A ladder of bounds on the lowest ¹A₁′, ³A₂″ and ³E′ levels of two electrons on six charges 5/4 (triangular prism, R = 1.5 bohr)

Two electrons move in the continuum around fixed point charges: a right triangular prism with every edge R has X(1), X(2) and X(3) at its base, and X(4), X(5) and X(6) above them in that order, where R = 1.5. In atomic units Ĥ = h₁ + h₂ + 1/r₁₂, with h = −∇²/2 − (5/4)/r_X(1) − (5/4)/r_X(2) − (5/4)/r_X(3) − (5/4)/r_X(4) − (5/4)/r_X(5) − (5/4)/r_X(6). Energies omit the Coulomb energy among the centres, 9·(25/16)/1.5 + 6·(25/16)/2.1213 ≈ 13.794. The point group is D3h, with X(1) at (0.87, 0, −0.75) and the others placed by symmetry. In each of the sectors ¹A₁′ (totally symmetric), ³A₂″ (transforming like z) and ³E′ (transforming like x), the levels are E₀ ≤ E₁ ≤ …, with each multiplet counted once. Enclose E₀.

Bounds are rounded outwards (lower ones and ρ down, upper ones up). Percentage gaps come from the printed numbers.

The simplest bound unites the centres. With the hydrogen-like g_A = −∇²/2 − 7.5/r_A, h = (1/6)g_X(1) + (1/6)g_X(2) + (1/6)g_X(3) + (1/6)g_X(4) + (1/6)g_X(5) + (1/6)g_X(6), so dropping the repulsion and filling each g's shells gives at least −56.25 for singlets (1s²) and −35.15625 for triplets (1s 2s). The states of h below −1.44 are counted by the eigenvalues above 1 of its Birman–Schwinger kernel. Expanding that in 1224 Sturmians, with a bound on the rest, shows that eigenvalue number 27 is at most 0.953, so there are only 26: 6×a₁′ + 3×a₂″ + 5×e′ + 3×e″ + a₂′. Gaussian orbitals |i⟩ approximate those, and 2×a₁′ + e′ more allow for correlation. Bounds on their residuals prove h ≥ Σ eᵢ|i⟩⟨i| − 1.44(1 − P), where P projects on all 30. These are the main ones used below, with their radius about the centre of charge and their e:

orbital | √⟨r²⟩ | e
1a₁′ | 1.11 | −5.262
1a₂″ | 1.38 | −4.234
1e′ | 1.41 | −4.005
1e″ | 1.67 | −3.055
2a₁′ | 2.0 | −2.772
2e′ | 1.9 | −2.571
2a₂″ | 2.7 | −2.160
3e′ | 2.7 | −2.077
3a₂″ | 2.6 | −1.746

¹A₁′ has 8·9/2 (a₁′⊗a₁′) + 3·4/2 (a₂″⊗a₂″) + 6·7/2 (e′⊗e′) + 3·4/2 (e″⊗e″) + 1·2/2 (a₂′⊗a₂′) = 70 configurations. ³A₂″ has 8·3 (a₁′⊗a₂″) + 6·3 (e′⊗e″) = 42 configurations. ³E′ has 8·6 (a₁′⊗e′) + 3·3 (a₂″⊗e″) + 6·5/2 (e′⊗e′) + 6·1 (e′⊗a₂′) + 3·2/2 (e″⊗e″) = 81 configurations. Without repulsion a configuration has its bare energy, the sum of its e. A state with an electron outside P is only known to lie above −5.262 − 1.44 = −6.702, a ceiling on every bound from these orbitals. Bazley's projection restores part of the repulsion: by Cauchy–Schwarz, 1/r₁₂ is at least the operator that is (Q r₁₂ Q)⁻¹ on a set Q of configurations and 0 elsewhere, so that replacement lowers every level.

Alone in Q, a configuration is lifted by 1/⟨r₁₂⟩, which is less than its true ⟨1/r₁₂⟩, while the others stay at their bare energies. The lowest few are:

sector | configuration | bare | ⟨r₁₂⟩ | bare + 1/⟨r₁₂⟩ | ⟨1/r₁₂⟩
¹A₁′ | (1a₁′)² | −5.262 − 5.262 = −10.524 | 1.451 | −9.83 | 0.874
¹A₁′ | (1a₂″)² | −4.234 − 4.234 = −8.468 | 1.786 | −7.91 | 0.744
¹A₁′ | 1a₁′ 2a₁′ | −5.262 − 2.772 = −8.034 | 2.088 | −7.56 | 0.684
¹A₁′ | (1e′)² | −4.005 − 4.005 = −8.010 | 1.745 | −7.44 | 0.798
³A₂″ | 1a₁′ 1a₂″ | −5.262 − 4.234 = −9.496 | 1.922 | −8.98 | 0.586
³A₂″ | 1a₁′ 2a₂″ | −5.262 − 2.160 = −7.422 | 2.718 | −7.05 | 0.435
³A₂″ | 1e′ 1e″ | −4.005 − 3.055 = −7.060 | 2.213 | −6.61 | 0.528
³A₂″ | 1a₁′ 3a₂″ | −5.262 − 1.746 = −7.008 | 2.657 | −6.63 | 0.439
³E′ | 1a₁′ 1e′ | −5.262 − 4.005 = −9.267 | 1.895 | −8.74 | 0.597
³E′ | 1a₁′ 2e′ | −5.262 − 2.571 = −7.833 | 2.103 | −7.36 | 0.548
³E′ | 1a₁′ 3e′ | −5.262 − 2.077 = −7.339 | 2.784 | −6.98 | 0.424
³E′ | 1a₂″ 1e″ | −4.234 − 3.055 = −7.289 | 2.211 | −6.84 | 0.522

With Q made of all configurations of the lowest orbitals (31 s in all), each sector's first two levels are bounded as follows:

orbitals | size of Q in ¹A₁′ | E₀ ≥ | E₁ ≥ | size of Q in ³A₂″ | E₀ ≥ | E₁ ≥ | size of Q in ³E′ | E₀ ≥ | E₁ ≥
1 | 1 | −9.836 | −8.468 | 0 | −9.496 | −7.422 | 0 | −9.267 | −7.833
2 | 2 | −9.820 | −8.034 | 1 | −8.976 | −7.422 | 0 | −9.267 | −7.833
4 | 3 | −9.797 | −8.034 | 1 | −8.976 | −7.422 | 1 | −8.740 | −7.833
6 | 4 | −9.794 | −8.034 | 2 | −8.970 | −7.422 | 2 | −8.735 | −7.833
8 | 9 | −9.771 | −7.867 | 4 | −8.953 | −7.422 | 4 | −8.722 | −7.833
13 | 16 | −9.764 | −7.855 | 9 | −8.947 | −7.047 | 14 | −8.710 | −7.352
19 | 29 | −9.761 | −7.853 | 20 | −8.945 | −7.045 | 29 | −8.708 | −7.347
26 | 49 | −9.757 | −7.848 | 33 | −8.942 | −7.040 | 57 | −8.706 | −7.333
27 | 56 | −9.751 | −7.847 | 36 | −8.940 | −7.038 | 62 | −8.704 | −7.333
30 | 70 | −9.748 | −7.843 | 42 | −8.939 | −7.037 | 81 | −8.702 | −7.325

For a normalized ψ of K symmetrized correlated Gaussians, λ = ⟨Ĥ⟩ is an upper bound and r = (Ĥ − λ)ψ is the residual. If λ < ρ ≤ E₁, then (Ĥ − E₀)(Ĥ − ρ) ≥ 0, which gives Temple's E₀ ≥ λ − ‖r‖²/(ρ − λ). Even with half its kinetic energy, h is certified to stay above −6.1. So with T the electrons' kinetic energy and any s > 0, Ĥ + c ≥ (T + s)/2 for c = 12.2 + s/2. Dividing the product by Ĥ + c discounts the residual's short wavelengths, and gives the weighted bound E₀ ≥ λ − μ(ρ + c)/(ρ − λ) for a certified μ ≥ 2⟨r|(T + s)⁻¹|r⟩. Both norms are rounded up far enough to cover the rounding of λ.

¹A₁′ has ρ = −7.843, s = 2 and c = 13.2:

K | λ | ‖r‖² | μ | Temple's bound | weighted bound | seconds
2 | −9.687 | 1.66 | 0.0657 | −10.588 | −9.878 | 0.1
4 | −9.7057 | 1.13 | 0.0231 | −10.313 | −9.7722 | 0.3
8 | −9.7130 | 0.693 | 0.00704 | −10.084 | −9.7332 | 0.9
16 | −9.71545 | 0.307 | 0.00123 | −9.880 | −9.71897 | 2.6
32 | −9.715846 | 0.139 | 0.000165 | −9.7901 | −9.716318 | 8.3
64 | −9.7158999 | 0.0606 | 1.96×10⁻⁵ | −9.7483 | −9.7159560 | 28
128 | −9.71590609 | 0.0234 | 2.37×10⁻⁶ | −9.7285 | −9.71591287 | 110

In the last row ρ − λ = 1.87290609, so the weighted bound subtracts 2.37×10⁻⁶·5.357/1.87290609 ≤ 0.00000678.

³A₂″ has ρ = −7.037, s = 2 and c = 13.2:

K | λ | ‖r‖² | μ | Temple's bound | weighted bound | seconds
2 | −8.885 | 2.00 | 0.0782 | −9.97 | −9.146 | 0.2
4 | −8.9137 | 1.34 | 0.0235 | −9.628 | −8.9909 | 0.4
8 | −8.9212 | 0.554 | 0.00757 | −9.216 | −8.9460 | 1.1
16 | −8.92387 | 0.317 | 0.00131 | −9.092 | −8.92815 | 2.5
32 | −8.924308 | 0.170 | 0.000189 | −9.0144 | −8.924926 | 7.3
64 | −8.9243710 | 0.0804 | 2.44×10⁻⁵ | −8.9670 | −8.9244507 | 31
128 | −8.92437906 | 0.0233 | 2.77×10⁻⁶ | −8.9368 | −8.92438811 | 110

In the last row ρ − λ = 1.88737906, so the weighted bound subtracts 2.77×10⁻⁶·6.163/1.88737906 ≤ 0.00000905.

³E′ has ρ = −7.325, s = 2 and c = 13.2:

K | λ | ‖r‖² | μ | Temple's bound | weighted bound | seconds
2 | −8.638 | 1.93 | 0.0873 | −10.11 | −9.029 | 0.1
4 | −8.668 | 1.33 | 0.0328 | −9.659 | −8.812 | 0.2
8 | −8.6788 | 0.852 | 0.0146 | −9.309 | −8.7422 | 0.7
16 | −8.6841 | 0.502 | 0.00297 | −9.054 | −8.6970 | 2.1
32 | −8.68513 | 0.216 | 0.000578 | −8.844 | −8.68763 | 6.5
64 | −8.685327 | 0.111 | 0.000106 | −8.7670 | −8.685785 | 27
128 | −8.6853596 | 0.0504 | 1.93×10⁻⁵ | −8.7225 | −8.6854430 | 100

In the last row ρ − λ = 1.3603596, so the weighted bound subtracts 1.93×10⁻⁵·5.875/1.3603596 ≤ 0.0000834.

Here are the lower bounds together. In brackets is each one's gap to the best upper bound, relative to the ionization energy (the ion's ground energy, from a separate trial function, less this level's upper bound: −5.261 + 9.715 = 4.454 for ¹A₁′, −5.261 + 8.924 = 3.663 for ³A₂″, −5.261 + 8.685 = 3.424 for ³E′).

method | ¹A₁′ | ³A₂″ | ³E′
united centres | −56.25 (1045%) | −35.157 (716%) | −35.157 (773%)
bare | −10.524 (18%) | −9.496 (16%) | −9.267 (17%)
Bazley, one configuration | −9.836 (2.7%) | −8.976 (1.4%) | −8.740 (1.6%)
Bazley, 30 orbitals | −9.748 (0.72%) | −8.939 (0.40%) | −8.702 (0.49%)
Temple | −9.7285 (0.28%) | −8.9368 (0.34%) | −8.7225 (1.1%)
weighted | −9.71591287 (0.00015%) | −8.92438811 (0.00025%) | −8.6854430 (0.0024%)
E₀ ∈ | [−9.71591287, −9.71590609] | [−8.92438811, −8.92437906] | [−8.6854430, −8.6853596]

³A₂″ − ¹A₁′ is in [0.79151798, 0.79153381], and the first row whose bound on ³A₂″ proves that order is "bare". ³E′ − ¹A₁′ is in [1.03046309, 1.03055327], and the first row whose bound on ³E′ proves that order is "bare". Adding at least 13.794 for the centres puts ¹A₁′ above 4.078, at least 5.640 above separated centres with one 1s electron on a charge 5/4 and one 1s electron on another charge 5/4 (−25/32 − 25/32 = −1.5625). Adding at least 13.794 for the centres puts ³A₂″ above 4.869, at least 6.431 above separated centres with one 1s electron on a charge 5/4 and one 1s electron on another charge 5/4. The lowest triplet is ³A₂″, as the same methods give ³E′ ≥ −8.6854430, ³E″ ≥ −7.767, ³A₁′ ≥ −7.543 and at least −7.465 in every other sector. The last trial functions have these means, which are not bounds (Σ runs over the electrons, and equivalent centres are averaged):

state | kinetic energy | r₁₂ | 1/r₁₂ | Σ1/r_X(1)
¹A₁′ | 1.981 | 1.63 | 0.747 | 1.659
³A₂″ | 2.722 | 2.01 | 0.555 | 1.627
³E′ | 2.707 | 1.99 | 0.563 | 1.594